Three Coulomb attractions of strengths 2, 3 and 6 between masses 1, 2 and 12

In the 3D continuum (ħ = 1), three particles with masses 1, 2 and 12 have
H = p₁²/2 + p₂²/4 + p₃²/24 − 2/r₁₂ − 3/r₁₃ − 6/r₂₃.
E is the bottom of the spectrum at zero total momentum.

Final and intermediate bounds are rounded outwards (lower ones down, upper ones up), with their coefficients rounded in the safe direction and the minima after the result to the nearest. Gaps come from the printed bounds.

1. Pairs. If the momentum k is conjugate to a separation r, then ak² − g/r is a hydrogen atom, so at least −g²/(4a). A sum of such terms is at least the sum of their minima. If each particle splits its kinetic energy equally among its pairs, they get a = 3/8, 13/48, 7/48, and E ≥ −(4/(3/8) + 9/(13/48) + 36/(7/48))/4 = −19844/273 ≥ −72.69.

2. Pairs at zero total momentum. Each of these momenta is conjugate to its pair's separation, and is squared using p₁ + p₂ + p₃ = 0:
k₁₂ = 0.9p₁ − p₂/10, k₁₂² = 0.9p₁² + p₂²/10 − 0.09p₃²
k₁₃ = 0.97p₁ − 0.03p₃, k₁₃² = 0.97p₁² − 0.0291p₂² + 0.03p₃²
k₂₃ = 0.82p₂ − 0.18p₃, k₂₃² = −0.1476p₁² + 0.82p₂² + 0.18p₃²
The kinetic energy is at least 0.23k₁₂² + 0.344k₁₃² + 0.289k₂₃², term by term:
p₁²: 0.9·0.23 + 0.97·0.344 − 0.1476·0.289 ≤ 1/2
p₂²: 0.1·0.23 − 0.0291·0.344 + 0.82·0.289 ≤ 1/4
p₃²: −0.09·0.23 + 0.03·0.344 + 0.18·0.289 ≤ 1/24
So E ≥ −(4/0.23 + 9/0.344 + 36/0.289)/4 ≥ −42.04.

3. Local energy. The positive ψ = exp(−4r₁₂/3 − 36r₁₃/13 − 72r₂₃/7) cancels every 1/r, and by Barta's inequality E is at least the least value of
Hψ/ψ = −4/3 − 54/13 − 216/7 − (48/13)·cos θ₁ − (48/7)·cos θ₂ − (216/91)·cos θ₃,
where θᵢ is the triangle's angle at i. With unit vectors eᵢ along the opposite sides, taken round the triangle, Σ wᵢ cos θᵢ = w₁w₂w₃(Σ 1/wᵢ² − |Σ eᵢ/wᵢ|²)/2. Here that vector's length is at least 91/216 − 7/48 − 13/48 ≥ 0, so the cosine terms are largest on a line with particle 3 in the middle, where they give 48/7 + 48/13 − 216/91 = 744/91. So E ≥ −44.53.

4. A trial state. Any state's mean energy bounds E from above. Put r₁₂ = x + y, r₁₃ = x + z, r₂₃ = y + z, with volume r₁₂r₁₃r₂₃ dx dy dz. For the weight exp(−αx − βy − γz), let Π = αβγ. In units of 1/Π³, the overlap (the integral of 1) is 2(α + β + γ)(αβ + αγ + βγ) − 4Π, and the integral of 1/r₁₂ is 2α²β² + (α + β + γ)Π. By parts, ψ = e^(−F) has ⟨p²⟩ = ⟨∇²F⟩/2. Take ψ = exp(−r₁₂/2 − 3r₁₃/2 − 9r₂₃/2).
ψ² has (α, β, γ) = (4, 10, 12), Π = 480 and overlap 2·26·208 − 4·480 = 8896. 1/r₁₂ gives 2·40² + 12480 = 15680, 1/r₁₃ gives 2·48² + 12480 = 17088 and 1/r₂₃ gives 2·120² + 12480 = 41280.
Then p₁² gives (1/2)·15680 + (3/2)·17088 = 33472, p₂² gives (1/2)·15680 + (9/2)·41280 = 193600 and p₃² gives (3/2)·17088 + (9/2)·41280 = 211392. The kinetic energy is (1/2)·33472 + (1/4)·193600 + (1/24)·211392 = 73944 and the net attraction is 2·15680 + 3·17088 + 6·41280 = 330304.
Multiplying the exponents by λ gives ⟨H⟩ ≤ 8.3121λ² − 37.129λ. At λ ≈ 2.233, E ≤ −37.129²/(4·8.3121) ≤ −41.46.

Result: −42.04 ≤ E ≤ −41.46. Relative to the trial state's total binding, 41.46, the gaps are 75.3% (equal shares), 1.4% (tuned shares) and 7.4% (local energy). A large basis gives −41.51 (uncertified), 0.53 above the lower bound and 0.05 below the upper.

Since ⟨k²⟩ ≥ ⟨1/r⟩², step 2 also shows that the true ground state has Σ a(⟨1/r⟩ − g/(2a))² ≤ 42.04 − 41.46 = 0.58. Hence
⟨1/r₁₂⟩ lies within √(0.58/0.23) of 2/(2·0.23), so between 2.75 and 5.94; the trial state has 3.94.
⟨1/r₁₃⟩ lies within √(0.58/0.344) of 3/(2·0.344), so between 3.06 and 5.66; the trial state has 4.29.
⟨1/r₂₃⟩ lies within √(0.58/0.289) of 6/(2·0.289), so between 8.9 and 11.8; the trial state has 10.4.

Second case. Three particles with masses 1, 2 and 12 have
H = p₁²/2 + p₂²/4 + p₃²/24 − 3/r₁₂ − 1/r₁₃ − 1/r₂₃.

1. Pairs. If each particle splits its kinetic energy equally among its pairs, they get a = 3/8, 13/48, 7/48, and E ≥ −(9/(3/8) + 1/(13/48) + 1/(7/48))/4 = −786/91 ≥ −8.638.

2. Pairs at zero total momentum.
k₁₂ = 2p₁/3 − p₂/3, k₁₂² = 2p₁²/3 + p₂²/3 − 2p₃²/9
k₁₃ = 0.6p₁ − 0.4p₃, k₁₃² = 0.6p₁² − 0.24p₂² + 0.4p₃²
k₂₃ = p₂/2 − p₃/2, k₂₃² = −p₁²/4 + p₂²/2 + p₃²/2
The kinetic energy is at least 0.625k₁₂² + 0.216k₁₃² + 0.187k₂₃², term by term:
p₁²: (2/3)·0.625 + 0.6·0.216 − (1/4)·0.187 ≤ 1/2
p₂²: (1/3)·0.625 − 0.24·0.216 + (1/2)·0.187 ≤ 1/4
p₃²: −(2/9)·0.625 + 0.4·0.216 + (1/2)·0.187 ≤ 1/24
So E ≥ −(9/0.625 + 1/0.216 + 1/0.187)/4 ≥ −6.095.

3. Local energy. The positive ψ = exp(−2r₁₂ − 12r₁₃/13 − 12r₂₃/7) cancels every 1/r, and by Barta's inequality E is at least the least value of
Hψ/ψ = −3 − 6/13 − 6/7 − (24/13)·cos θ₁ − (12/7)·cos θ₂ − (12/91)·cos θ₃,
where θᵢ is the triangle's angle at i. With unit vectors eᵢ along the opposite sides, taken round the triangle, Σ wᵢ cos θᵢ = w₁w₂w₃(Σ 1/wᵢ² − |Σ eᵢ/wᵢ|²)/2. Here that vector's length is at least 91/12 − 13/24 − 7/12 ≥ 0, so the cosine terms are largest on a line with particle 3 in the middle, where they give 24/13 + 12/7 − 12/91 = 24/7. So E ≥ −7.748.

4. A trial state. Take ψ = exp(−2r₁₂ − 3r₁₃/2 − 5r₂₃/2).
ψ² has (α, β, γ) = (7, 9, 8), Π = 504 and overlap 2·24·191 − 4·504 = 7152. 1/r₁₂ gives 2·63² + 12096 = 20034, 1/r₁₃ gives 2·56² + 12096 = 18368 and 1/r₂₃ gives 2·72² + 12096 = 22464.
Then p₁² gives 2·20034 + (3/2)·18368 = 67620, p₂² gives 2·20034 + (5/2)·22464 = 96228 and p₃² gives (3/2)·18368 + (5/2)·22464 = 83712. The kinetic energy is (1/2)·67620 + (1/4)·96228 + (1/24)·83712 = 61355 and the net attraction is 3·20034 + 18368 + 22464 = 100934.
Multiplying the exponents by λ gives ⟨H⟩ ≤ 8.5788λ² − 14.112λ. At λ ≈ 0.8225, E ≤ −14.112²/(4·8.5788) ≤ −5.803.

Result: −6.095 ≤ E ≤ −5.803. Relative to the trial state's total binding, 5.803, the gaps are 48.9% (equal shares), 5.0% (tuned shares) and 33.5% (local energy). A large basis gives −5.841 (uncertified).

In the trial state at λ = 0.8225, ⟨p₁²⟩ ≈ 6.3962, ⟨p₂²⟩ ≈ 9.1022 and ⟨p₃²⟩ ≈ 7.9183. The pair terms of step 2 then average:
12: 0.625·5.5386 − 3·2.3040 ≈ −3.450, against the minimum −3.600
13: 0.216·4.8205 − 2.1124 ≈ −1.071, against the minimum −1.157
23: 0.187·6.9112 − 2.5834 ≈ −1.291, against the minimum −1.337

Third case. Three particles with masses 1, 2 and 12 have
H = p₁²/2 + p₂²/4 + p₃²/24 − 3/r₁₂ − 1/r₁₃ − 2/r₂₃.

1. Pairs. If each particle splits its kinetic energy equally among its pairs, they get a = 3/8, 13/48, 7/48, and E ≥ −(9/(3/8) + 1/(13/48) + 4/(7/48))/4 = −1254/91 ≥ −13.781.

2. Pairs at zero total momentum.
k₁₂ = 3p₁/4 − p₂/4, k₁₂² = 3p₁²/4 + p₂²/4 − 3p₃²/16
k₁₃ = 0.8p₁ − p₃/5, k₁₃² = 0.8p₁² − 0.16p₂² + p₃²/5
k₂₃ = 0.56p₂ − 0.44p₃, k₂₃² = −0.2464p₁² + 0.56p₂² + 0.44p₃²
The kinetic energy is at least 0.556k₁₂² + 0.18k₁₃² + 0.249k₂₃², term by term:
p₁²: (3/4)·0.556 + 0.8·0.18 − 0.2464·0.249 ≤ 1/2
p₂²: (1/4)·0.556 − 0.16·0.18 + 0.56·0.249 ≤ 1/4
p₃²: −(3/16)·0.556 + 0.2·0.18 + 0.44·0.249 ≤ 1/24
So E ≥ −(9/0.556 + 1/0.18 + 4/0.249)/4 ≥ −9.452.

3. Local energy. The positive ψ = exp(−2r₁₂ − 12r₁₃/13 − 24r₂₃/7) cancels every 1/r, and by Barta's inequality E is at least the least value of
Hψ/ψ = −3 − 6/13 − 24/7 − (24/13)·cos θ₁ − (24/7)·cos θ₂ − (24/91)·cos θ₃,
where θᵢ is the triangle's angle at i. With unit vectors eᵢ along the opposite sides, taken round the triangle, Σ wᵢ cos θᵢ = w₁w₂w₃(Σ 1/wᵢ² − |Σ eᵢ/wᵢ|²)/2. Here that vector's length is at least 91/24 − 7/24 − 13/24 ≥ 0, so the cosine terms are largest on a line with particle 3 in the middle, where they give 24/7 + 24/13 − 24/91 = 456/91. So E ≥ −11.902.

4. A trial state. Take ψ = exp(−3r₁₂/2 − 3r₁₃/2 − 7r₂₃/2).
ψ² has (α, β, γ) = (6, 10, 10), Π = 600 and overlap 2·26·220 − 4·600 = 9040. 1/r₁₂ gives 2·60² + 15600 = 22800, 1/r₁₃ gives 2·60² + 15600 = 22800 and 1/r₂₃ gives 2·100² + 15600 = 35600.
Then p₁² gives (3/2)·22800 + (3/2)·22800 = 68400, p₂² gives (3/2)·22800 + (7/2)·35600 = 158800 and p₃² gives (3/2)·22800 + (7/2)·35600 = 158800. The kinetic energy is (1/2)·68400 + (1/4)·158800 + (1/24)·158800 = 241550/3 and the net attraction is 3·22800 + 22800 + 2·35600 = 162400.
Multiplying the exponents by λ gives ⟨H⟩ ≤ 8.9068λ² − 17.964λ. At λ ≈ 1.008, E ≤ −17.964²/(4·8.9068) ≤ −9.057.

Result: −9.452 ≤ E ≤ −9.057. Relative to the trial state's total binding, 9.057, the gaps are 52.2% (equal shares), 4.4% (tuned shares) and 31.4% (local energy). A large basis gives −9.110 (uncertified).

Since ⟨k²⟩ ≥ ⟨1/r⟩², step 2 also shows that the true ground state has Σ a(⟨1/r⟩ − g/(2a))² ≤ 9.452 − 9.057 = 0.395. Hence
⟨1/r₁₂⟩ lies within √(0.395/0.556) of 3/(2·0.556), so between 1.85 and 3.55; the trial state has 2.54.
⟨1/r₁₃⟩ lies within √(0.395/0.18) of 1/(2·0.18), so between 1.29 and 4.26; the trial state has 2.54.
⟨1/r₂₃⟩ lies within √(0.395/0.249) of 2/(2·0.249), so between 2.75 and 5.28; the trial state has 3.97.